Free energy of the spin-½ XYZ model on the martini lattice at T = 8

The infinite martini lattice has sites A, B, C and D in each cell (x,y). The bonds are A–B, A–C, A–D(0,−1), B–C, B–D(−1,0), C–D and their translates, where a bare letter means cell 0. Each site has Pauli matrices X, Y, Z, and H is the sum of −XᵢXⱼ − 2 YᵢYⱼ − 4 ZᵢZⱼ over bonds. Bound f = −T ln tr e^(−H/T) per site.

Bounds are rounded outwards (lower ones down, upper ones up). Gaps and their scale Δ come from the printed numbers, and Δ is rounded up.

Cover the lattice with copies of a tile of N sites. The product of their Gibbs states gives Nf ≤ −T ln tr e^(−H_tile/T) + ⟨cut bonds⟩ (Gibbs–Bogoliubov). For a lower bound, put bonds related by H's symmetries in one class, and divide each coupling in the tile by the share of its class that the tiles keep. H is then the mean of that tiling's symmetric images, and as f is concave in H, Nf is at least the scaled tile's free energy.

The tile 1 = A, 2 = B, 3 = C, 4 = D has these levels.
even number of ↓: −16.458, −16.087, −2.902, −1.809, 5.360, 8, 9.896, 14
odd number of ↓: the characteristic polynomial has the factor E³ + 2E² − 88E − 288, and the levels are −10, −8.396, −4, −3.475, 2, 4, 9.871, 10
With them unrounded, the trace is e^(2.06) + e^(2.01) + e^(5/4) + e^(1.05) + e^(1/2) + … ≈ 30.831, and the cut bonds average zero, so f ≤ −6.8570. Scaling 3–4 by 3 makes the trace e^(3.14) + e^(3.03) + e^(1.90) + e^(1.09) + e^(1.05) + … ≈ 67.42, so f ≥ −8.4219.

These are the bounds from the most compact tiles found, with times that leave out that search.
N | bonds kept | f ≥ | f ≤ | time
4 | 4 of 6 | −8.4219 | −6.8570 | 0.01 s
8 | 9 of 12 | −7.9874 | −6.9916 | 0.04 s

Now order the sites by y, then x, then letter. Give each a shield, a few earlier sites, and let h be its bonds to earlier sites. By strong subadditivity, f is at least the mean over sites of ⟨h⟩ − T[S(site and shield) − S(shield)]. Each term alone is at least −T ln λmax(R), where R is e^(−h/T) traced over the site.
A has the earlier neighbour D(0,−1), and R = 2.311. Its shield then grows by D(−1,0), D(1,−1), D(2,−1).
B has the earlier neighbours A, D(−1,0), and R has eigenvalues 2.000, 2.258, 3.090, 3.299. Its shield then grows by D(1,−1), D(2,−1).
C has the earlier neighbours B, A, and R has eigenvalues 2.000, 2.258, 3.090, 3.299. Its shield then grows by D(1,−1), D(−1,0).
D has the earlier neighbour C, and R = 2.311. Its shield then grows by D(1,−1), D(−1,0), D(2,−1).
So −2 ln(2.311 × 3.299 × 3.299 × 2.311) gives f ≥ −8.13. The Markov entropy decomposition instead minimizes that mean over density matrices that agree wherever their images under H's symmetries overlap, with shields grown to k sites. Its gap to the best tiling's f ≤ −6.9916 is given relative to Δ = 1.90, the most that the best lower bound lets f lie below −T ln 2.
k | unknown averages | f ≥ | gap/Δ | time
1 | 9 | −7.7042 | 38% | 0.1 s
2 | 15 | −7.5045 | 27% | 0.1 s
3 | 78 | −7.4484 | 24% | 0.2 s
4 | 354 | −7.4364 | 23% | 0.8 s

These are some uncertified averages in the density matrices that attain those bounds, with a dash where none of them holds the sites.
average | k = 1 | k = 2 | k = 4
⟨XX⟩ on A, B | −0.011 | −0.007 | −0.005
⟨YY⟩ on A, B | 0.171 | 0.174 | 0.176
⟨ZZ⟩ on A, B | 0.604 | 0.597 | 0.570
⟨XX⟩ on A, D(0,−1) | −0.003 | 0.003 | 0.009
⟨YY⟩ on A, D(0,−1) | 0.170 | 0.145 | 0.171
⟨ZZ⟩ on A, D(0,−1) | 0.565 | 0.512 | 0.445
⟨ZZ⟩ on A, D(−1,0) | 0.847 | 0.403 | 0.278
⟨ZZ⟩ on D(0,−1), D(−1,0) | – | 0.477 | 0.148
⟨ZZ⟩ on C, D(1,−1) | – | 0.874 | 0.119

For comparison, the high-temperature series −T ln 2 − (63/4)T⁻¹ − (25/4)T⁻² + (1057/8)T⁻³ is no bound. It is set beside the bounds on f here.
T | k = 3 ≥ | tiles ≤ | series
32 | −22.677 | −22.556 | −22.675
16 | −12.079 | −11.842 | −12.067
8 | −7.449 | −6.991 | −7.354
4 | −6.156 | −5.216 | −5.036
2 | −6.081 | −4.760 | 5.692